Moment hierarchy for the spin-1/2 XY model in a field on a modulated diamond lattice, J = (0.5, 1, 0.3, 0.3), h = 0.8

Spins 1/2 with Pauli matrices X, Y, Z sit on an infinite diamond lattice with a periodic pattern of couplings. Its 3D cell has four sites (A, B1, B2, C), and C(0,0,−1) is C shifted by (0,0,−1) cells. Each cell's eight bonds form four symmetry classes:
class 1, J₁ = 0.5: A–B1, A–B2 (making three-site paths)
class 2, J₂ = 1: B1–C, B2–C(0,0,−1) (making three-site paths)
class 3, J₃ = 0.3: A–B1(−1,0,0), A–B2(0,−1,0) (making three-site paths)
class 4, J₄ = 0.3: B1–C(0,−1,0), B2–C(−1,0,−1) (making three-site paths)
H = Σ J (XᵢXⱼ + YᵢYⱼ) − h Σ Zᵢ counts each bond once, with h = 0.8. Bound the ground-state energy per site, e.

Bounds and proved ranges are rounded outwards (lower ends down, upper ends up). Gaps and percentages come from the printed numbers.

Let t₁, t₂, t₃, t₄ be the means of ⟨XX + YY⟩ over each class and m(A), m(B), m(C) those of ⟨Z⟩ over each letter's sites. Then e = 0.25 t₁ + 0.5 t₂ + 0.15 t₃ + 0.15 t₄ − 0.2 m(A) − 0.4 m(B) − 0.2 m(C). Averaged over spin rotations about z, a bond has ⟨XX⟩ = ⟨YY⟩ = t/2. Squares give a first bound. Products are symmetrized, so that anticommuting strings cancel, and a string outside H is bounded by ±1.
Call A site 0 and B1, B2, B1(−1,0,0), B2(0,−1,0) sites 1 to 4, with T₁ = X₀X₁+X₀X₂+Y₀Y₁+Y₀Y₂, T₂ = X₀X₃+X₀X₄+Y₀Y₃+Y₀Y₄ and T₃ = Z₀. For V = −1.87 − 0.31 T₁ − 0.19 T₂ + T₃,
  0 ≤ V² = 3.4969 + 1.1594 T₁ + 0.7106 T₂ − 3.74 T₃ + 0.0961 T₁² + 0.1178 T₁T₂ − 0.62 T₁T₃ + 0.0361 T₂² − 0.38 T₂T₃ + T₃².
On average T₁ = 2t₁, T₂ = 2t₃, T₃ = m(A), T₁² ≤ 12, T₁T₂ ≤ 8, T₁T₃ = 0, T₂² ≤ 12, T₂T₃ = 0 and T₃² = 1, so 2.3188 t₁ + 1.4212 t₃ − 3.74 m(A) ≥ −7.0257.
Call B1 site 0 and A, C, A(1,0,0), C(0,−1,0) sites 1 to 4, with T₁ = X₀X₁+Y₀Y₁, T₂ = X₀X₂+Y₀Y₂, T₃ = X₀X₃+Y₀Y₃, T₄ = X₀X₄+Y₀Y₄ and T₅ = Z₀. For V = −2.28 − 0.32 T₁ − 0.57 T₂ − 0.18 T₃ − 0.19 T₄ + T₅,
  0 ≤ V² = 5.1984 + 1.4592 T₁ + 2.5992 T₂ + 0.8208 T₃ + 0.8664 T₄ − 4.56 T₅ + 0.1024 T₁² + 0.3648 T₁T₂ + 0.1152 T₁T₃ + 0.1216 T₁T₄ − 0.64 T₁T₅ + 0.3249 T₂² + 0.2052 T₂T₃ + 0.2166 T₂T₄ − 1.14 T₂T₅ + 0.0324 T₃² + 0.0684 T₃T₄ − 0.36 T₃T₅ + 0.0361 T₄² − 0.38 T₄T₅ + T₅².
On average T₁ = t₁, T₂ = t₂, T₃ = t₃, T₄ = t₄, T₅ = m(B), T₁² ≤ 4, T₁T₂ ≤ 2, T₁T₃ ≤ 2, T₁T₄ ≤ 2, T₁T₅ = 0, T₂² ≤ 4, T₂T₃ ≤ 2, T₂T₄ ≤ 2, T₂T₅ = 0, T₃² ≤ 4, T₃T₄ ≤ 2, T₃T₅ = 0, T₄² ≤ 4, T₄T₅ = 0 and T₅² = 1, so 1.4592 t₁ + 2.5992 t₂ + 0.8208 t₃ + 0.8664 t₄ − 4.56 m(B) ≥ −10.3652.
Call C site 0 and B1, B2(0,0,1), B1(0,1,0), B2(1,0,1) sites 1 to 4, with T₁ = X₀X₁+X₀X₂+Y₀Y₁+Y₀Y₂, T₂ = X₀X₃+X₀X₄+Y₀Y₃+Y₀Y₄ and T₃ = Z₀. For V = −3 − 0.68 T₁ − 0.18 T₂ + T₃,
  0 ≤ V² = 9 + 4.08 T₁ + 1.08 T₂ − 6T₃ + 0.4624 T₁² + 0.2448 T₁T₂ − 1.36 T₁T₃ + 0.0324 T₂² − 0.36 T₂T₃ + T₃².
On average T₁ = 2t₂, T₂ = 2t₄, T₃ = m(C), T₁² ≤ 12, T₁T₂ ≤ 8, T₁T₃ = 0, T₂² ≤ 12, T₂T₃ = 0 and T₃² = 1, so 8.16 t₂ + 2.16 t₄ − 6m(C) ≥ −17.896.
Multiplying by 0.05261, 5/57 and 1/30 and adding gives e ≥ −1.87539 + R, with the remainder R = 0.000008 t₁ + 0.00324 t₃ + 0.002 t₄ − 0.00324 m(A) (rounded away from zero). Since t₁ ≥ −2, t₃ ≥ −2, t₄ ≥ −2 and m(A) ≤ 1, R ≥ −0.01374. So e ≥ −1.8892.

Any state bounds e from above. These repeat a unit along the given cell vectors, perhaps with commuting or disjoint gates on top, so that interval arithmetic can evaluate them on the infinite lattice.
optimized unit | repeated by | e ≤
four unentangled spins | (1,0,0) (0,1,0) (0,0,1) | −1.2062
four spins with 8 commuting gates exp(−iθSᶻSᶻ), one a bond, in local axes | (1,0,0) (0,1,0) (0,0,1) | −1.2976
one 16-site cluster | (1,0,1) (1,−1,−1) (0,2,0) | −1.2977
one 16-site cluster joined by two 4-site, two 3-site and one 2-site gate | (2,0,0) (1,−1,1) (0,1,1) | −1.3072

The matrix ⟨P†Q⟩ over any list of operators is positive semidefinite in every state. A ground state averaged over symmetries keeps its energy, so entries can be equated under translations and 2 point operations, and many vanish or coincide by spin symmetries and time reversal. Optimizing over the remaining entries, or moments, is a semidefinite program, whose dual certificate is verified in interval arithmetic. Lists are centred on A, B1 and C, with 1 included, and reach is the sum of an operator's sites' distances from the centre, in bonds. For example, with A, B1, B1(−1,0,0), B2 as sites 0 to 3, the matrix's real part includes
P \ Q | X₀ | X₁ | X₂ | iZ₀Y₂ | iZ₀Y₃
X₀ | 1 | (1/2)t₁ | (1/2)t₃ | (1/2)t₃ | (1/2)t₁
X₁ | (1/2)t₁ | 1 | ⟨X₁X₂⟩ | 0 | 0
X₂ | (1/2)t₃ | ⟨X₁X₂⟩ | 1 | −⟨Z₀Z₂⟩ | 0
iZ₀Y₂ | (1/2)t₃ | 0 | −⟨Z₀Z₂⟩ | 1 | ⟨Y₂Y₃⟩
iZ₀Y₃ | (1/2)t₁ | 0 | 0 | ⟨Y₂Y₃⟩ | 1

rung | operators added (how many at each centre) | moments | e ≥ | relative gap to −1.3072 | seconds
1 | X, Y, Z to reach 1 (15+15+15); H's own bond strings to reach 1 (8+8+8) | 63 | −1.5641 | 20% | <0.1
2 | X, Y, Z to reach 2 (51+51+51); H's own bond strings to reach 3 (32+32+32) | 673 | −1.5550 | 19% | 0.3
3 | other Pauli strings on bonds to reach 1 (28+28+28) | 989 | −1.3972 | 6.9% | 0.6
4 | X, Y, Z to reach 3 (123+123+123); other Pauli strings on bonds to reach 3 (112+112+112) | 3683 | −1.3614 | 4.1% | 15
Three-spin products live on connected triples.

Starting from rung 3's −1.3972, each group of operators is either dropped or extended by one shell, and the extensions' gains were used to choose rung 4:
operators | e ≥ if dropped | next reach (how many) | moments | e ≥ if extended
X, Y, Z | −1.4396 | 3 (123+123+123) | 1889 | −1.3749
H's own bond strings | −1.4015 | 5 (104+104+104) | 2233 | −1.3851
other Pauli strings on bonds | −1.5550 | 3 (112+112+112) | 2495 | −1.3704
three-spin products | absent | 2 (162+162+162) | 2755 | −1.3735
Dropping other Pauli strings on bonds costs most, 0.1578 or 175% of that rung's gap. Of the extensions that were run, that of other Pauli strings on bonds gains most, 0.0268 or 30% of that rung's gap.

Rung 4 raises the −1.8892 worked out above to −1.3614, with a separate certificate that isn't printed. So −1.3614 ≤ e ≤ −1.3072, which is 0.1010 to 0.1552 below the unentangled state's −1.2062. Diagonalizing 16 sites with periods (1,1,1) (1,1,−1) (1,−1,0) gives an uncertified −1.3396. Minimizing and maximizing a mean under rung 3 and e ≤ −1.3072 bounds it too.
symmetry-averaged mean | rung 4, uncertified | best trial state | proved range
t₁ | −0.959 | −0.887 | −1.374 to −0.406
t₂ | −1.222 | −1.179 | −1.414 to −0.832
t₃ | −0.859 | −0.787 | not run
t₄ | −0.852 | −0.785 | not run
m(A) | 0.456 | 0.462 | not run
m(B) | 0.310 | 0.320 | not run
m(C) | 0.195 | 0.198 | −0.299 to 0.650
XX on A–C (2 steps) | 0.416 | not run | 0.085 to 0.700
XX on A–A(1,0,0) (2 steps) | 0.408 | not run | −0.085 to 0.797
XX on A–B1(0,1,0) (3 steps) | −0.414 | not run | −0.770 to 0.225
XX on A–B1(0,−1,0) (3 steps) | −0.420 | not run | not run
XX on A–A(0,0,1) (4 steps) | 0.410 | not run | not run

At other values of h, rung 3 and a state with commuting gates, its repeating unit and angles chosen afresh for each row, give these bounds, beside some of the rung's uncertified means:
h | e ≥ | e ≤ | relative gap | m(A) | m(B) | m(C) | XX on A–C
0.2 | −1.2865 | −1.1789 | 9.1% | 0.10 | 0.06 | 0.04 | 0.51
0.4 | −1.3073 | −1.2024 | 8.7% | 0.21 | 0.13 | 0.09 | 0.50
0.6 | −1.3438 | −1.2419 | 8.2% | 0.32 | 0.21 | 0.15 | 0.48
1 | −1.4668 | −1.3699 | 7.1% | 0.53 | 0.38 | 0.26 | 0.44
1.2 | −1.5511 | −1.4593 | 6.3% | 0.62 | 0.45 | 0.31 | 0.42
1.6 | −1.7626 | −1.6930 | 4.1% | 0.77 | 0.60 | 0.45 | 0.33